Rotating before bounding: eight Pauli strings on three qubits

Each site has a spin ½ with Pauli matrices X, Y, Z, and a string is a product of these. Enclose the lowest eigenvalue E₀ of
  (a) H = −2Z₁ − Z₂ − 3Y₂ + 2Z₁Z₂ − Z₁Y₂ − 2Z₁Z₃ + Z₂Y₃ + 3Z₁X₂X₃
  (b) H = −3Z₁ + Z₂ − Y₂ + 2Z₁Z₂ − Z₁Y₂ − 3Z₁Z₃ + 2Z₂Y₃ − 4Z₁X₂X₃

Bounds, including intermediate ones, are rounded outwards (lower ones down, upper ones up). Percentages come from the rounded numbers as printed.

(a) A sum Σ aP of mutually anticommuting strings squares to Σ a², so it is at least −√(Σ a²). Splitting the terms into such groups,
  −Z₂ − Z₁Y₂ ≥ −√(1 + 1) = −√2
  2Z₁Z₂ − 3Y₂ + 3Z₁X₂X₃ ≥ −√(4 + 9 + 9) = −√22
  −2Z₁Z₃ + Z₂Y₃ ≥ −√(4 + 1) = −√5
  −2Z₁ ≥ −2
and E₀ ≥ −2 − √2 − √5 − √22 ≥ −10.3407.

A unitary U = exp(iθG/2) keeps the spectrum but changes this bound, so G and θ can be chosen to improve it. A string P that anticommutes with G becomes U†PU = cP + i·sPG, where c = cos θ and s = sin θ. G = Z₁X₂ with c = 0.6, s = −0.8 sends
  −Z₂ → −0.6Z₂ − 0.8Z₁Y₂, −3Y₂ → −1.8Y₂ + 2.4Z₁Z₂, 2Z₁Z₂ → 1.2Z₁Z₂ + 1.6Y₂, −Z₁Y₂ → −0.6Z₁Y₂ + 0.8Z₂, Z₂Y₃ → 0.6Z₂Y₃ + 0.8Z₁Y₂Y₃
and gives H′ = −2Z₁ + 0.2Z₂ − 1.4Z₁Y₂ − 0.2Y₂ + 3.6Z₁Z₂ − 2Z₁Z₃ + 0.6Z₂Y₃ + 0.8Z₁Y₂Y₃ + 3Z₁X₂X₃.

Grouping again,
  −2Z₁ ≥ −2
  0.2Z₂ − 0.2Y₂ ≥ −0.283
  3.6Z₁Z₂ − 1.4Z₁Y₂ + 3Z₁X₂X₃ ≥ −4.891
  −2Z₁Z₃ + 0.6Z₂Y₃ + 0.8Z₁Y₂Y₃ ≥ −2.237
so E₀ ≥ −9.411.

For an upper bound, use the original H and take the state (unnormalized, with Z = 1 on ↑):
  −3i|↑↑↑⟩ − |↑↑↓⟩ + 4|↑↓↑⟩ + i|↑↓↓⟩ on sites 1, 2 and 3, with ⟨Z₁⟩ = 1, ⟨Y₂⟩ = ⟨Z₁Y₂⟩ = 22/27, ⟨Z₂⟩ = ⟨Z₁Z₂⟩ = −7/27, ⟨Z₁Z₃⟩ = 23/27, ⟨Z₂Y₃⟩ = ⟨Z₁X₂X₃⟩ = −14/27
This gives ⟨H⟩ = −2 + 7/27 − 3·(22/27) + 2·(−7/27) − 22/27 − 2·(23/27) − 14/27 + 3·(−14/27) = −251/27 ≤ −9.2962.

Hence −9.411 ≤ E₀ ≤ −9.2962, a gap of 1.2% of the trial energy's depth below the spectrum's mean (at 0). Numerically (uncertified) E₀ ≈ −9.3109, so the lower bound has 87% of the slack.

(b) Grouping the terms,
  Z₂ − Y₂ ≥ −√(1 + 1) = −√2
  2Z₁Z₂ − Z₁Y₂ − 4Z₁X₂X₃ ≥ −√(4 + 1 + 16) = −√21
  −3Z₁Z₃ + 2Z₂Y₃ ≥ −√(9 + 4) = −√13
  −3Z₁ ≥ −3
and E₀ ≥ −3 − √2 − √13 − √21 ≥ −12.6024.

G = X₂Y₃ with c = 0.6, s = −0.8 sends
  Z₂ → 0.6Z₂ + 0.8Y₂Y₃, −Y₂ → −0.6Y₂ + 0.8Z₂Y₃, 2Z₁Z₂ → 1.2Z₁Z₂ + 1.6Z₁Y₂Y₃, −Z₁Y₂ → −0.6Z₁Y₂ + 0.8Z₁Z₂Y₃, −3Z₁Z₃ → −1.8Z₁Z₃ + 2.4Z₁X₂X₃, 2Z₂Y₃ → 1.2Z₂Y₃ + 1.6Y₂, −4Z₁X₂X₃ → −2.4Z₁X₂X₃ − 3.2Z₁Z₃
and gives H′ = −3Z₁ + 0.6Z₂ + 0.8Y₂Y₃ + Y₂ + 2Z₂Y₃ + 1.2Z₁Z₂ + 1.6Z₁Y₂Y₃ − 0.6Z₁Y₂ + 0.8Z₁Z₂Y₃ − 5Z₁Z₃.
G = Z₁X₂ with c = 0.6, s = −0.8 sends
  0.6Z₂ → 0.36Z₂ + 0.48Z₁Y₂, 0.8Y₂Y₃ → 0.48Y₂Y₃ − 0.64Z₁Z₂Y₃, Y₂ → 0.6Y₂ − 0.8Z₁Z₂, 2Z₂Y₃ → 1.2Z₂Y₃ + 1.6Z₁Y₂Y₃, 1.2Z₁Z₂ → 0.72Z₁Z₂ + 0.96Y₂, 1.6Z₁Y₂Y₃ → 0.96Z₁Y₂Y₃ − 1.28Z₂Y₃, −0.6Z₁Y₂ → −0.36Z₁Y₂ + 0.48Z₂, 0.8Z₁Z₂Y₃ → 0.48Z₁Z₂Y₃ + 0.64Y₂Y₃
and gives H″ = −3Z₁ + 0.84Z₂ + 0.12Z₁Y₂ + 1.12Y₂Y₃ − 0.16Z₁Z₂Y₃ + 1.56Y₂ − 0.08Z₁Z₂ − 0.08Z₂Y₃ + 2.56Z₁Y₂Y₃ − 5Z₁Z₃.
G = Z₁Y₂X₃ with c = 0.96, s = −0.28 sends
  0.84Z₂ → 0.8064Z₂ − 0.2352Z₁X₂X₃, 1.12Y₂Y₃ → 1.0752Y₂Y₃ − 0.3136Z₁Z₃, −0.08Z₁Z₂ → −0.0768Z₁Z₂ + 0.0224X₂X₃, 2.56Z₁Y₂Y₃ → 2.4576Z₁Y₂Y₃ − 0.7168Z₃, −5Z₁Z₃ → −4.8Z₁Z₃ − 1.4Y₂Y₃
and gives H‴ = −3Z₁ + 0.8064Z₂ − 0.2352Z₁X₂X₃ + 0.12Z₁Y₂ − 0.3248Y₂Y₃ − 5.1136Z₁Z₃ − 0.16Z₁Z₂Y₃ + 1.56Y₂ − 0.0768Z₁Z₂ + 0.0224X₂X₃ − 0.08Z₂Y₃ + 2.4576Z₁Y₂Y₃ − 0.7168Z₃.

Grouping again,
  −3Z₁ ≥ −3
  0.8064Z₂ + 1.56Y₂ − 0.2352Z₁X₂X₃ ≥ −1.772
  −0.0768Z₁Z₂ + 0.12Z₁Y₂ + 0.0224X₂X₃ ≥ −0.145
  −0.7168Z₃ − 0.08Z₂Y₃ − 0.3248Y₂Y₃ ≥ −0.792
  −5.1136Z₁Z₃ − 0.16Z₁Z₂Y₃ + 2.4576Z₁Y₂Y₃ ≥ −5.676
so E₀ ≥ −11.385.

For an upper bound, use the original H and take the state:
  |↑↑↓⟩ + 3|↑↓↑⟩ + i|↑↓↓⟩ on sites 1, 2 and 3, with ⟨Z₁⟩ = 1, ⟨Y₂⟩ = ⟨Z₁Y₂⟩ = 2/11, ⟨Z₂⟩ = ⟨Z₁Z₂⟩ = −9/11, ⟨Z₁Z₃⟩ = 7/11, ⟨Z₂Y₃⟩ = −6/11, ⟨Z₁X₂X₃⟩ = 6/11
This gives ⟨H⟩ = −3 − 9/11 − 2/11 + 2·(−9/11) − 2/11 − 3·(7/11) + 2·(−6/11) − 4·(6/11) = −11.

Hence −11.385 ≤ E₀ ≤ −11, a gap of 3.5% of the trial energy's depth below the spectrum's mean (at 0). Numerically E₀ ≈ −11.0000, so the lower bound has all of the slack.